Anticommuting sets for a compass model on a bow tie

Each site has a spin ½ with Pauli matrices X, Y, Z, and a string is a product of these. Enclose the lowest eigenvalue E₀ of
  (a) H = X₁X₂ + Y₁Y₃ + Z₂Z₃ + X₃X₄ + X₃X₅ + Z₄Z₅
  (b) H = Y₁Y₂ + 2Z₁Z₃ + 2X₂X₃ + 2Y₃Y₄ + 2X₃X₅ + Z₄Z₅
  (c) H = X₁X₂ + X₁X₃ + Z₂Z₃ + Y₃Y₄ + Z₃Z₅ + X₄X₅

Bounds are rounded outwards (lower ones down, upper ones up). Percentages come from the rounded numbers as printed.

(a) Giving each term its own lowest eigenvalue, E₀ ≥ −6. These terms anticommute:
  X₁X₂ with Y₁Y₃, Z₂Z₃
  Y₁Y₃ with Z₂Z₃, X₃X₄, X₃X₅
  Z₂Z₃ with X₃X₄, X₃X₅
  X₃X₄ with Z₄Z₅
  X₃X₅ with Z₄Z₅
A sum Σ aP of mutually anticommuting strings squares to Σ a², so it is at least −√(Σ a²). Splitting the terms into such groups,
  Z₂Z₃ + Y₁Y₃ + X₃X₄ ≥ −√(1 + 1 + 1) = −√3
  X₃X₅ + Z₄Z₅ ≥ −√(1 + 1) = −√2
  X₁X₂ ≥ −1
and E₀ ≥ −1 − √2 − √3 ≥ −4.1463.

Putting a = ⟨P⟩ gives Σ⟨P⟩² ≤ 1 on any such set. These inequalities can be added with weights, even where the sets overlap. The weighted sets
  4 × {X₁X₂, Y₁Y₃, Z₂Z₃}
  3 × {Y₁Y₃, Z₂Z₃, X₃X₄}
  1 × {X₃X₄, Z₄Z₅}
  4 × {X₃X₅, Z₄Z₅}
add up to 4⟨X₁X₂⟩² + 7⟨Y₁Y₃⟩² + 7⟨Z₂Z₃⟩² + 4⟨X₃X₄⟩² + 4⟨X₃X₅⟩² + 5⟨Z₄Z₅⟩² ≤ 12. By Cauchy–Schwarz, with each squared coupling divided by its coefficient in that sum,
  ⟨H⟩² ≤ 12·(1/4 + 1/7 + 1/7 + 1/4 + 1/4 + 1/5) = 519/35,
so E₀ ≥ −3.8508.

For an upper bound, start from the uniform mixture with X₁X₂ = X₃X₄ = X₃X₅ = −1. With c = cos θ and s = sin θ, U = exp(iθG/2) has U†PU = cP + i·sPG if P anticommutes with G. Apply U in turn for
  G = X₃Z₄Y₅, c₁ = 15/17, s₁ = 8/17
  G = Z₁X₂Y₃, c₂ = 12/13, s₂ = −5/13
  G = X₁Y₂Z₃, c₃ = 12/13, s₃ = 5/13
Only products of the fixed strings have nonzero means in the starting state, so ⟨X₁X₂⟩ = −c₂c₃ = −144/169, ⟨Y₁Y₃⟩ = s₂ = −5/13, ⟨Z₂Z₃⟩ = −c₂s₃ = −60/169, ⟨X₃X₄⟩ = ⟨X₃X₅⟩ = −c₁c₂c₃ = −2160/2873, ⟨Z₄Z₅⟩ = −s₁ = −8/17. This gives ⟨H⟩ = −144/169 − 5/13 − 60/169 − 2160/2873 − 2160/2873 − 8/17 ≤ −3.5659.

Hence −3.8508 ≤ E₀ ≤ −3.5659, a gap of 8.0% of the trial energy's depth below the spectrum's mean (at 0). Numerically (uncertified) E₀ ≈ −3.6458, so the lower bound has 72% of the slack.

(b) Term by term, E₀ ≥ −10. These terms anticommute:
  Y₁Y₂ with Z₁Z₃, X₂X₃
  Z₁Z₃ with X₂X₃, Y₃Y₄, X₃X₅
  X₂X₃ with Y₃Y₄
  Y₃Y₄ with X₃X₅, Z₄Z₅
  X₃X₅ with Z₄Z₅
Grouping the terms,
  Y₁Y₂ + 2X₂X₃ + 2Z₁Z₃ ≥ −√(1 + 4 + 4) = −3
  2Y₃Y₄ + 2X₃X₅ + Z₄Z₅ ≥ −√(4 + 4 + 1) = −3
and E₀ ≥ −6.

The weighted sets
  2 × {Y₁Y₂, Z₁Z₃, X₂X₃}
  1 × {Z₁Z₃, X₂X₃, Y₃Y₄}
  1 × {Z₁Z₃, Y₃Y₄, X₃X₅}
  2 × {Y₃Y₄, X₃X₅, Z₄Z₅}
add up to 2⟨Y₁Y₂⟩² + 4⟨Z₁Z₃⟩² + 3⟨X₂X₃⟩² + 4⟨Y₃Y₄⟩² + 3⟨X₃X₅⟩² + 2⟨Z₄Z₅⟩² ≤ 6. By Cauchy–Schwarz,
  ⟨H⟩² ≤ 6·(1/2 + 4/4 + 4/3 + 4/4 + 4/3 + 1/2) = 34,
so E₀ ≥ −√34 ≥ −5.8310.

For an upper bound, take these blocks side by side (unnormalized, with Z = 1 on ↑):
  |↑↑⟩ + |↑↓⟩ − 5|↓↑⟩ + 5|↓↓⟩ on sites 1 and 2, with ⟨Z₁⟩ = ⟨X₂⟩ = −12/13, ⟨Y₁Y₂⟩ = −5/13
  2|↑↑↑⟩ − 5|↑↑↓⟩ − |↑↓↑⟩ + |↑↓↓⟩ + 2|↓↑↑⟩ − 3|↓↑↓⟩ − |↓↓↓⟩ on sites 3, 4 and 5, with ⟨X₃⟩ = 4/5, ⟨Z₃⟩ = 17/45, ⟨X₃X₅⟩ = −2/3, ⟨Y₃Y₄⟩ = −4/9, ⟨Z₄Z₅⟩ = −5/9
A term's mean is the product of its parts' means in the blocks. This gives ⟨H⟩ = −5/13 + 2·(−12/13)·(17/45) + 2·(−12/13)·(4/5) + 2·(−4/9) + 2·(−2/3) − 5/9 = −3122/585 ≤ −5.3367.

Hence −5.8310 ≤ E₀ ≤ −5.3367, a gap of 9.3% of the trial energy's depth below the spectrum's mean (at 0). Numerically E₀ ≈ −5.4304, so the lower bound has 81% of the slack.

(c) Term by term, E₀ ≥ −6. These terms anticommute:
  X₁X₂ with Z₂Z₃
  X₁X₃ with Z₂Z₃, Y₃Y₄, Z₃Z₅
  Z₂Z₃ with Y₃Y₄
  Y₃Y₄ with Z₃Z₅, X₄X₅
  Z₃Z₅ with X₄X₅
Grouping the terms,
  X₁X₃ + Z₂Z₃ ≥ −√(1 + 1) = −√2
  Y₃Y₄ + X₄X₅ + Z₃Z₅ ≥ −√(1 + 1 + 1) = −√3
  X₁X₂ ≥ −1
and E₀ ≥ −1 − √2 − √3 ≥ −4.1463.

The weighted sets
  2 × {X₁X₂, Z₂Z₃}
  1 × {X₁X₃, Z₂Z₃, Y₃Y₄}
  1 × {X₁X₃, Y₃Y₄, Z₃Z₅}
  2 × {Y₃Y₄, Z₃Z₅, X₄X₅}
add up to 2⟨X₁X₂⟩² + 2⟨X₁X₃⟩² + 3⟨Z₂Z₃⟩² + 4⟨Y₃Y₄⟩² + 3⟨Z₃Z₅⟩² + 2⟨X₄X₅⟩² ≤ 6. By Cauchy–Schwarz,
  ⟨H⟩² ≤ 6·(1/2 + 1/2 + 1/3 + 1/4 + 1/3 + 1/2) = 29/2,
so E₀ ≥ −√58/2 ≥ −3.8079.

For an upper bound, start from the uniform mixture with X₁X₂ = X₁X₃ = X₄X₅ = −1. Apply U in turn for
  G = Z₃X₄Y₅, c₁ = 15/17, s₁ = 8/17
  G = X₁Y₂Z₃, c₂ = 15/17, s₂ = 8/17
  G = Y₃Z₄X₅, c₃ = 12/13, s₃ = −5/13
Then ⟨X₁X₂⟩ = −c₂ = −15/17, ⟨X₁X₃⟩ = −c₁c₂c₃ = −2700/3757, ⟨Z₂Z₃⟩ = −s₂c₃ = −96/221, ⟨Y₃Y₄⟩ = c₁s₃ = −75/221, ⟨Z₃Z₅⟩ = −s₁ = −8/17, ⟨X₄X₅⟩ = −c₁c₃ = −180/221. This gives ⟨H⟩ = −15/17 − 2700/3757 − 96/221 − 75/221 − 8/17 − 180/221 ≤ −3.6598.

Hence −3.8079 ≤ E₀ ≤ −3.6598, a gap of 4.0% of the trial energy's depth below the spectrum's mean (at 0). Numerically E₀ ≈ −3.6853, so the lower bound has 83% of the slack.